Lower bounds from smaller clusters, for d μ⁺ p̄ μ⁻

Four point charges move in continuous three-dimensional space, with H = Σ pᵢ²/2mᵢ + Σᵢ<ⱼ qᵢqⱼ/rᵢⱼ and ħ = 1. Particles 1 to 4 are d, p̄, μ⁺, μ⁻, with charges +1, −1, +1, −1 and masses 17.75, 8.88, 1, 1 in muon masses, so that energies are in muonic hartree. Only Coulomb forces act, and nothing decays. E is the bottom of the spectrum, at zero total momentum. Labels such as 12 name groups of particles. Bound E by splitting H.

Bounds are rounded outwards (lower ones down, upper ones up), with the hydrogen molecules' inverse masses and each ν in the sums over pairs rounded down. Gaps, and percentages of them, come from the printed numbers.

If H is split into pieces, E is at least the sum of their ground energies. An attraction −g/r with kinetic energy νk²/2, where the momentum k is conjugate to the separation, has the ground energy −g²/(2ν). An isolated pair has ν = 1/mᵢ + 1/mⱼ:
attracting pairs | g | ν | energy alone
12 | 1 | 1/17.75 + 1/8.88 | −2.959
14 | 1 | 1/17.75 + 1 | −0.4733
23 | 1 | 1/8.88 + 1 | −0.4494
34 | 1 | 2 | −0.25

Drop the repulsions (13, 24) and divide each particle's kinetic energy equally among its attractions. Rounded down, the pairs get ν₁₂ = 0.08447; ν₁₄ = 0.5281; ν₂₃ = 0.5563; ν₃₄ = 1, so E ≥ −½[1/0.08447 + 1/0.5281 + 1/0.5563 + 1/1] ≥ −8.265. Better, particle 1 gives all to 12; 2 gives all to 12; 3 gives 0.67 to 23 and 0.33 to 34; 4 gives 0.67 to 14 and 0.33 to 34. Then ν₁₂ = 0.1689; ν₁₄ = ν₂₃ = 0.67; ν₃₄ = 0.66, and E ≥ −½[1/0.1689 + 2 × 1/0.67 + 1/0.66] ≥ −5.211.

At zero total momentum p₁ can be eliminated, and any combination Σcₙpₙ with cⱼ − cᵢ = 1 (and c₁ = 0) is conjugate to the separation of i and j. A semidefinite program picks
k₁₂ = p₂ + 0.43p₃ + 0.302p₄, ν₁₂ = 0.168
k₁₄ = 0.014p₂ + 0.192p₃ + p₄, ν₁₄ = 0.774
k₂₃ = −0.026p₂ + 0.974p₃ + 0.174p₄, ν₂₃ = 0.783
k₃₄ = −0.004p₂ − 0.505p₃ + 0.495p₄, ν₃₄ = 0.989
To three decimals, Σνk² is 0.169p₂² + 1.055p₃² + 1.055p₄² + 0.113p₂·p₃ + 0.112p₂·p₄ + 0.112p₃·p₄, and twice the kinetic energy is 0.169p₂² + 1.056p₃² + 1.056p₄² + 0.113p₂·p₃ + 0.113p₂·p₄ + 0.113p₃·p₄. Unrounded, the latter minus the former is positive semidefinite. So E ≥ −½[1/0.168 + 1/0.774 + 1/0.783 + 1/0.989] ≥ −4.767.

A triple can also keep part of a repulsion. Each takes a positive part of the kinetic form, which fixes its three ν (rounded here, with their shares of the isolated values; the rest of each is spent in triples that lack that pair). Its energy is at least inf (hφ)/φ for its Hamiltonian h and any φ > 0 (Barta). Here log φ is a polynomial of 255 terms in compactified distances, and Bernstein expansions verify the infimum. With optimized shares:
124: potential −0.46/r₁₂ − 0.91/r₁₄ + 0.89/r₂₄, with ν₁₂ = 0.07772 (46%), ν₁₄ = 0.34398 (33%), ν₂₄ = 0.23274 (21%). Its pair 12 alone would have −1.361, and the triple is above −1.3654.
123: potential −0.54/r₁₂ − 0.9/r₂₃ + 0.9/r₁₃, with ν₁₂ = 0.09123 (54%), ν₂₃ = 0.28785 (26%), ν₁₃ = 0.12032 (11%). Its pair 12 alone would have −1.598, and the triple is above −1.6016.
234: potential −0.1/r₂₃ − 0.54/r₃₄ + 0.11/r₂₄, with ν₂₃ = 0.4224 (38%), ν₃₄ = 1.0800 (54%), ν₂₄ = 0.2060 (19%). Its pair 34 alone would have −0.1350, and the triple is above −0.1352.
134: potential −0.09/r₁₄ − 0.46/r₃₄ + 0.1/r₁₃, with ν₁₄ = 0.3860 (37%), ν₃₄ = 0.9200 (46%), ν₁₃ = 0.1695 (16%). Its pair 34 alone would have −0.1150, and the triple is above −0.1152.
So E ≥ −1.3654 − 1.6016 − 0.1352 − 0.1152 ≥ −3.218.

Alternatively, keep all six forces. At each distance R of its nuclei, a hydrogen molecule's electrons lie above the clamped curve W(R), which includes 1/R and is bounded below separately. Let −ε(s) be the resulting lower bound on the nuclear motion sk²/2 + W, so that ε(0) = 1.1746. Let 2 and 4 play the molecule's electrons, with an inverse mass of at least a = 0.1126, and keep only the relative motion of 1 and 3, whose inverse masses, rounded down, add up to ν = 1.05633. Scaling gives s = ν/a ≥ 9.3, and E ≥ −ε/a = −1.0118/0.1126 ≥ −8.986. Better, give a share θ of the whole potential to this molecule, with a = 0.1126, and the rest to a second, of opposite charges, in which 1 and 3 play the electrons, with inverse mass b = 0.05633. What is left lets the nuclei vibrate with s = (1.05633 − 2b)/a ≥ 8.3 and (1.1126 − 2a)/b ≥ 15. So E ≥ −1.0118θ²/a − 1.0118(1 − θ)²/b, whose maximum, near θ = 0.667, is at least −5.990. The value ε = 1.0118 isn't set by the well, but is all that is proved about W beyond R = 170.

From above, the separately calculated fragments 12 + 34 give E ≤ −3.209, which 200 correlated Gaussians don't improve. Relative to that energy:
pieces | E ≥ | gap | seconds
pairs, equal shares | −8.265 | 158% | –
pairs, tuned shares | −5.211 | 62% | –
pairs, mixed momenta | −4.767 | 49% | 0.06
triples | −3.218 | 0.28% | 85
one hydrogen molecule | −8.986 | 180% | –
two hydrogen molecules | −5.990 | 87% | –
Thus −3.218 ≤ E ≤ −3.209, from the row for triples. Triples close 99% of the gap that pairs leave.

The rest is uncertified. The triples' own trial energies add up to −3.209, so all of their gap could come from bounding them, and not from the splitting. With the repulsions dropped, the best triples would give about −4.70. The last column is the loss, relative to |E|, of the best splitting without that triple and its copies.
triple | loss without it
124 | 11%
123 | 11%
234 | under 0.5%
134 | under 0.5%